Weighted clusters for the spin-1/2 Heisenberg model in a field on a modulated kagome lattice, J = (0.3, 0.2, 1, 0.5), h = 0.3

Spins 1/2 sit on an infinite kagome lattice with a periodic pattern of couplings. Its 2D cell has six sites (A1, A2, B1, B2, C1, C2), and A2(1,0) is A2 shifted by (1,0) cells. Each cell's twelve bonds form four symmetry classes:
class 1, J₁ = 0.3: A1–A2, A1–A2(1,0) (making chains)
class 2, J₂ = 0.2: B1–C1(0,1), B1–C2(1,1), B2–C1, B2–C2 (making chains)
class 3, J₃ = 1: A1–B1, A1–B2, A2–B1(−1,0), A2–B2 (making chains)
class 4, J₄ = 0.5: C1–C2, C1–C2(1,0) (making chains)
H = Σ J Sᵢ·Sⱼ − h Σ Sᶻᵢ counts each bond once, with h = 0.3 and ħ = 1. Bound the ground-state energy per site, e.

Bounds are rounded outwards (lower ones down, upper ones up), and the levels in the term-by-term sum down. Unless stated otherwise, gaps and percentages come from the printed numbers.

Let c₁, c₂, c₃, c₄ be the means of ⟨S·S⟩ over each class and m(A), m(B), m(C) those of ⟨Sᶻ⟩ over each letter's sites. Then e = 0.1 c₁ + (2/15)c₂ + (2/3)c₃ + (1/6)c₄ − 0.1 m(A) − 0.1 m(B) − 0.1 m(C). Let each bond take the field (3/26)|J| from an A site, 0.125 |J| from a B site and (3/14)|J| from a C site. One bond splits by its total Sᶻ, with levels −0.225, 0.075, 21/520, 57/520 in class 1; −0.05 ± √(0.1² + (1/112)²), 9/560, 47/560 in class 2; −0.25 ± √(0.5² + (1/208)²), 27/208, 77/208 in class 3; −0.375, 0.125, 1/56, 13/56 in class 4. Term by term, e ≥ −(1/3) × 0.225 − (2/3) × 0.1504 − (2/3) × 0.7501 − (1/3) × 0.375 > −0.8004.

Any state bounds e from above. These repeat a unit along the given cell vectors, perhaps with commuting or disjoint gates on top, so that interval arithmetic can evaluate them on the infinite lattice.
optimized unit | repeated by | e ≤
six unentangled spins | (1,0) (0,1) | −0.2043
six spins with 12 commuting gates exp(−iθSᶻSᶻ), one a bond, in local axes | (1,0) (0,1) | −0.3283
one 16-site and one 8-site cluster | (4,0) (0,1) | −0.3492
one 16-site and one 8-site cluster joined by two 4-site gates | (3,−1) (1,1) | −0.3563

For Anderson's cluster bound, spread one cell's total couplings, 0.6 for c₁, 0.8 for c₂, 4 for c₃, 1 for c₄, −0.6 for m(A), −0.6 for m(B) and −0.6 for m(C), over the matching terms in a cluster, to make an operator W. Averaged over its symmetry copies, ⟨W⟩ = 6e in the ground state, so e ≥ λ/6 for its lowest eigenvalue λ. The weights can be tuned, and other terms added with weights that cancel over equivalent places, since neither changes that average. These are five of 38 clusters tried with tuned weights, each the best trade-off of bound and simplicity in its size range, except IV, picked as a weaker contrast:
I, a class-2 bond with four of its five neighbours and one further site: B1, C1(0,1), C2(1,1), A1, A2(1,0), C2(0,1), A2
II, a class-3 bond with its five neighbours and two further sites: A1, B1, A2(1,0), C1(0,1), C2(1,1), A2, B2, C2(0,1), B1(−1,0)
III, B1 with two of its four neighbours and nine further sites: B1, C1(0,1), C2(1,1), B2(0,1), B2(1,1), A1(0,1), A2(1,1), B1(0,1), C2(0,1), C1(1,1), A2(0,1), A1(1,1)
IV, a class-1 bond with four of its five neighbours and six further sites: A1, A2, B1, B1(−1,0), A1(−1,0), A2(1,0), C1(0,1), C2(0,1), C1(−1,1), C2(1,1), B2(1,0), B2(−1,0)
V, a triangle with four of its six neighbours and seven further sites: A1, A2, B2, B1, B1(−1,0), C1(0,1), C2(0,1), B2(0,1), A1(−1,0), A2(1,0), C1(−1,1), C2(1,1), B2(1,0), B2(−1,0)

The table has certified lower bounds on e, with the number of free weights in brackets. The gap is from a row's best bound to the best trial state's energy, relative to that energy's magnitude, 0.3563.
cluster | sites | bonds by class | equal weights | tuned weights | added pair terms | added three-site terms | gap | seconds
I | 7 | 2+2+2+2 | −0.4529 | −0.4031 (8) | −0.4000 (24) | −0.3975 (52) | 12% | 0.7
II | 9 | 2+3+5+2 | −0.4200 | −0.3844 (14) | −0.3831 (48) | −0.3821 (151) | 7.2% | 10
III | 12 | 3+6+6+3 | −0.4115 | −0.3757 (10) | −0.3751 (30) | −0.3747 (82) | 5.2% | 13
IV | 12 | 3+4+6+3 | −0.4394 | −0.3843 (8) | −0.3775 (26) | −0.3747 (64) | 5.2% | 10
V | 14 | 3+6+8+3 | −0.4033 | −0.3728 (12) | −0.3722 (46) | not run | 4.5% | 29
On V, tuned weights close 65% of the gap from −0.4033 and added pair terms 1.3%.

Number the sites of III from 1 to 12. Each row's terms share its weight evenly.
for | terms | equal weight | mean in a ground state of that W | tuned weight
c₁ | 6–7 | 0.2 | 0.200 | 0.226
c₁ | 6–11, 7–12 | 0.4 | 0.203 | 0.374
c₂ | 1–2, 1–3 | 4/15 | −0.095 | 0.159
c₂ | 2–4, 3–5 | 4/15 | 0.005 | 0.365
c₂ | 4–9, 5–10 | 4/15 | −0.014 | 0.276
c₃ | 4–6, 5–7 | 4/3 | −0.332 | 1.435
c₃ | 4–11, 5–12 | 4/3 | −0.619 | 0.604
c₃ | 6–8, 7–8 | 4/3 | −0.466 | 1.961
c₄ | 2–3 | 1/3 | −0.220 | 0.467
c₄ | 2–9, 3–10 | 2/3 | −0.676 | 0.533
m(A) | 6, 7 | −0.3 | 0.242 | −0.595
m(A) | 11, 12 | −0.3 | 0.205 | −0.005
m(B) | 1 | −0.15 | 0.479 | −0.008
m(B) | 4, 5 | −0.3 | −0.124 | −0.3
m(B) | 8 | −0.15 | −0.145 | −0.292
m(C) | 2, 3 | −0.3 | −0.051 | −0.418
m(C) | 9, 10 | −0.3 | 0.062 | −0.182
Equal weights let c₃ be −0.619 on 4–11 but −0.332 on the equivalent 4–6. Tuning gives these two terms the weights 0.30 and 0.72, and both means become −0.447 in a mixture of the tuned W's lowest states. For total Sᶻ = −1, 0, 1, 2, 3, W's lowest levels are −2.2532, −2.2539, −2.2539, −2.2533, −2.0618, and no other sector goes below the least of them. With these rounded weights, interval Cholesky factorization proves W ≥ −2.2540, so e ≥ −0.3757.

That optimum still tells apart operators that the lattice makes equivalent. Added terms equalize the sets (a) and (b) in turn, each the best of up to four tried, using two of the 20 further free weights.
set | added terms | mean just before its turn | weight
(a) | SˣSˣ + SʸSʸ on 4–7, 5–6 | −0.109 | 0.2824
(a) | SˣSˣ + SʸSʸ on 8–11, 8–12 | −0.118 | −0.2824
(b) | Sᶻ₅Sᶻ₆, Sᶻ₄Sᶻ₇ | −0.038 | 0.2457
(b) | Sᶻ₈Sᶻ₁₁, Sᶻ₈Sᶻ₁₂ | −0.044 | −0.2457
The 17 earlier weights are now 0.4856, 0.1144, 0.1504, 0.3692, 0.2804, 1.5399, 0.6924, 1.7677, 0.4678, 0.5322, −0.6073, 0.0073, −0.0072, −0.3376, −0.2552, −0.4144, −0.1856. With this rounding, W ≥ −2.2525, so e ≥ −0.3755, a gain of 0.0002. With unrounded weights, the two steps bring 51% and 49% of the gain. The table's −0.3751 comes from a separate certificate, with all 30 free weights tuned to seven decimals.

The best lower bound is the table's entry for V with added pair terms, whose certificate isn't printed. So −0.3722 ≤ e ≤ −0.3563, which is 0.1520 to 0.1679 below the unentangled state's −0.2043. Diagonalizing 12 sites with periods (2,0) (0,1) gives an uncertified −0.3692.
uncertified mean | optimum of cluster V | best trial state | difference × coefficient in e
c₁ | 0.1718 | 0.1641 | −0.0008
c₂ | −0.0262 | −0.0057 | 0.0027
c₃ | −0.4419 | −0.4332 | 0.0058
c₄ | −0.4719 | −0.4121 | 0.0100
m(A) | 0.0567 | 0.0936 | −0.0037
m(B) | 0.0276 | −0.0259 | 0.0054
m(C) | 0.0417 | 0.0770 | −0.0035
The last column adds up to 0.0159, which is cluster V's gap.

Retuning cluster III, without added terms, at other values of h gives these bounds, beside some of its uncertified means:
h | e ≥ | m(A) | m(B) | m(C)
0.1 | −0.3703 | 0.04 | −0.01 | 0.001
0.5 | −0.3888 | 0.11 | 0.02 | 0.13
0.7 | −0.4092 | 0.12 | 0.03 | 0.22
1.1 | −0.4750 | 0.18 | 0.06 | 0.49
Used as a trial state at another h, the original ground state has energy e + (−(1/3)m(A) − (1/3)m(B) − (1/3)m(C))(h − 0.3), which can't be below that row's bound. Since e ≤ −0.3563, h = 0.7 gives (1/3)m(A) + (1/3)m(B) + (1/3)m(C) ≤ (−0.4092 + 0.3563)/(−0.4) ≤ 0.133 and h = 0.1 gives (1/3)m(A) + (1/3)m(B) + (1/3)m(C) ≥ (−0.3703 + 0.3563)/0.2 ≥ −0.070.